Casimir bounds for Cu₁₅ as a triangle between two hexagons

All 15 sites are Cu²⁺ (s = 1/2). H = Σ J Sᵢ·Sⱼ over 24 bonds (model values, cm⁻¹):
J = 30 on 1–6, 2–3, 4–5, 7–12, 8–9, 10–11
J = 20 on 2–13, 4–14, 6–15, 8–13, 10–14, 12–15
J = −20 on 1–2, 3–4, 5–6, 7–8, 9–10, 11–12
J = −10 on 1–3, 1–5, 3–5, 7–9, 7–11, 9–11
Bound E₀, the lowest of its 32,768 energies, by splitting H into solvable pieces.

Bounds are rounded outwards (lower ones down, upper ones up). Gaps, the slack and its shares come from the printed numbers.

If H is a sum of pieces, E₀ is at least the sum of their lowest eigenvalues. S(A) sums the spins on the sites A, so S(A)² = Σ s(s+1) + 2Σ Sᵢ·Sⱼ. Two such spins of sizes a and b, coupled to c (written a ⊗ b → c), have S(A)·S(B) = [c(c+1) − a(a+1) − b(b+1)]/2. Images are under the 6 symmetries generated by (1 3 5)(2 4 6)(7 9 11)(8 10 12)(13 14 15) and (1 7)(2 8)(3 9)(4 10)(5 11)(6 12).

Minimizing each bond, E₀ ≥ −6×20×(1/2)×(1/2) − 6×10×(1/2)×(1/2) − 6×30×(1/2)×(1/2 + 1) − 6×20×(1/2)×(1/2 + 1) = −270. That would need S₂·S(3,13) = −2×0.75 = −1.5, below its minimum −1.

A star is a site with some of its neighbours. A linear program shares the couplings among stars:
  20 S₂·S(3,13) ≥ −20×(1/2)×(1 + 1) = −20; likewise S₄·S(5,14), S₆·S(1,15), S₈·S(9,13), S₁₀·S(11,14) and S₁₂·S(7,15)
  −20 S₁·S₂ ≥ −20×(1/2)×(1/2) = −5; likewise S₃·S₄, S₅·S₆, S₇·S₈, S₉·S₁₀ and S₁₁·S₁₂
  −10 S₁·S₃ ≥ −10×(1/2)×(1/2) = −2.5; likewise S₁·S₅, S₃·S₅, S₇·S₉, S₇·S₁₁ and S₉·S₁₁
  10 S₁·S₆ ≥ −10×(1/2)×(1/2 + 1) = −7.5; likewise S₂·S₃, S₄·S₅, S₇·S₁₂, S₈·S₉ and S₁₀·S₁₁
Pairs in several pieces get their full J: 20 + 10 = 30 on 1–6 (and pairs equivalent by symmetry). So E₀ ≥ −6×20 − 6×5 − 6×2.5 − 6×7.5 = −210. Triangles such as S(1,2,3)² gain nothing. Bicliques such as S(1,3)·S(2,5) gain nothing.

S(A)², S(B)² and S(A)·S(B) commute, so mixed pieces are solvable too, bonded or not:
  −(4/3) S(1,6)·S(4,5,14) + (1/3) S(1,6)² + (22/3) S(4,5,14)² is least at 1 ⊗ 1/2 → 3/2: −(4/3)×(1/2) + (1/3)×2 + (22/3)×(3/4) = 11/2 [6 images]
  (16/3) S₂·S(3,4,5,13) + (2/3) S(3,4,5,13)² is least at 1/2 ⊗ 2 → 3/2: (16/3)×(−3/2) + (2/3)×6 = −4 [6 images]
  −4 S(1,4)·S(2,3) + 2 S(2,3)² is least at 1 ⊗ 1 → 2: −4×1 + 2×2 = 0 [6 images]
  −8 S₁·S(2,3) + 2 S(2,3)² is least at 1/2 ⊗ 1 → 3/2: −8×(1/2) + 2×2 = 0 [6 images]
  −4 S₂·S(1,5) + S(1,5)² is least at 1/2 ⊗ 1 → 3/2: −4×(1/2) + 2 = 0 [6 images]
  −16 S₁·S₁₅ ≥ −16×(1/2)×(1/2) = −4; likewise S₃·S₁₃, S₅·S₁₄, S₇·S₁₅, S₉·S₁₃ and S₁₁·S₁₄
Pairs in several pieces get their full J: 4/3 − 4/3 − 3×4 − 8 = −20 on 1–2; 2 + 4/3 − 4/3 − 4 − 8 = −10 on 1–3; 16/3 − 4/3 − 4 = 0 on 1–4, 2–4; 44/3 + 16/3 + 2×4 + 4/3 + 2/3 = 30 on 1–6; 4/3 − 4/3 = 0 on 1–14, 2–15; 44/3 + 4/3 − 16 = 0 on 1–15; 44/3 + 16/3 = 20 on 2–13 (and pairs equivalent by symmetry). Subtract the squares' s(s+1) terms, 212×(3/4) = 159. So E₀ ≥ 6×11/2 − 6×4 − 6×4 − 159 = −174.

Any state's mean energy bounds E₀ from above. A collinear state with 3, 4, 6, 9, 10, 12, 13 down frustrates 1–3, 3–5, 5–6, 7–9, 9–11, 11–12 and gives −6×7.5 − 10×5 − 2×2.5 + 4×2.5 + 2×5 = −80. In a coupled state Sᵢ acts as gᵢS(A) (projection theorem), with g = 1 at first. Joining A to B adds the energy K times the product S(A)·S(B), where K = Σ J gᵢgⱼ over the bonds between them:
  Align S(3,13) to 1: g = 1/2.
  Align S(5,14) to 1: g = 1/2.
  Align S(7,15) to 1: g = 1/2.
  S₁ with S₆, 1/2 ⊗ 1/2 → 0: product (0 − 0.75 − 0.75)/2 = −0.75, K = 30, energy −22.5.
  S₁₀ with S₁₁, 1/2 ⊗ 1/2 → 0: product (0 − 0.75 − 0.75)/2 = −0.75, K = 30, energy −22.5.
  S₄ with S(5,14), 1/2 ⊗ 1 → 1/2: product (0.75 − 0.75 − 2)/2 = −1, K = 30×(1/2) + 20×(1/2) = 25, energy −25; g scales by (0.75 − 1)/0.75 = −1/3 and 4/3.
  S₈ with S₉, 1/2 ⊗ 1/2 → 0: product (0 − 0.75 − 0.75)/2 = −0.75, K = 30, energy −22.5.
  S(7,15) with S₁₂, 1 ⊗ 1/2 → 1/2: product (0.75 − 2 − 0.75)/2 = −1, K = 30×(1/2) + 20×(1/2) = 25, energy −25; g scales by (2 − 1)/0.75 = 4/3 and −1/3.
  S(4,5,14) with S(7,12,15), 1/2 ⊗ 1/2 → 0: product (0 − 0.75 − 0.75)/2 = −0.75, K = 0, energy 0.
  S₂ with S(3,13), 1/2 ⊗ 1 → 1/2: product (0.75 − 0.75 − 2)/2 = −1, K = 30×(1/2) + 20×(1/2) = 25, energy −25.
So E₀ ≤ −3×22.5 − 3×25 = −142.5, with S = 1/2 carried by S(2,3,13).

method | certified E₀ | relative gap to −155.77
24 bonds | ≥ −270.00 | 73%
+ 93 stars | ≥ −210.00 | 35%
+ 8 triangles | ≥ −210.00 | 35%
+ 6 bicliques | ≥ −210.00 | 35%
36 pieces as above | ≥ −174.00 | 12%
SDP, ⟨O†O⟩ ≥ 0 for O linear in the spins (19 moments, <0.1 s) | ≥ −263.66 | 69%
SDP, O quadratic (712 moments, 2 s) | ≥ −156.66 | 0.57%
collinear | ≤ −80.00 | 49%
coupled | ≤ −142.50 | 8.5%
matrix-product state (70 multiplets kept, S = 1/2, 0.8 s) | ≤ −155.77 | 0

Uncertified ⟨Sᵢ·Sⱼ⟩, averaged over images, in the matrix-product state (coupled state in brackets): 0.073 (0.000) on 1–2, −0.066 (0.000) on 1–3, −0.634 (−0.625) on 1–6, −0.306 (−0.250) on 2–13. The last split's slack, −155.77 + 174 = 18.23, divides among its pieces by how far their means in that state (from unrounded correlations) exceed their minima:
piece | mean | minimum | share with images
−4 S₂·S(1,5) + S(1,5)² | 0.90 | 0 | 30%
−16 S₁·S₁₅ | −3.26 | −4 | 24%
−8 S₁·S(2,3) + 2 S(2,3)² | 0.40 | 0 | 13%
−4 S(1,4)·S(2,3) + 2 S(2,3)² | 0.38 | 0 | 13%
(16/3) S₂·S(3,4,5,13) + (2/3) S(3,4,5,13)² | −3.68 | −4 | 11%
−(4/3) S(1,6)·S(4,5,14) + (1/3) S(1,6)² + (22/3) S(4,5,14)² | 5.79 | 5.5 | 10%
Rounding makes the shares total 101%.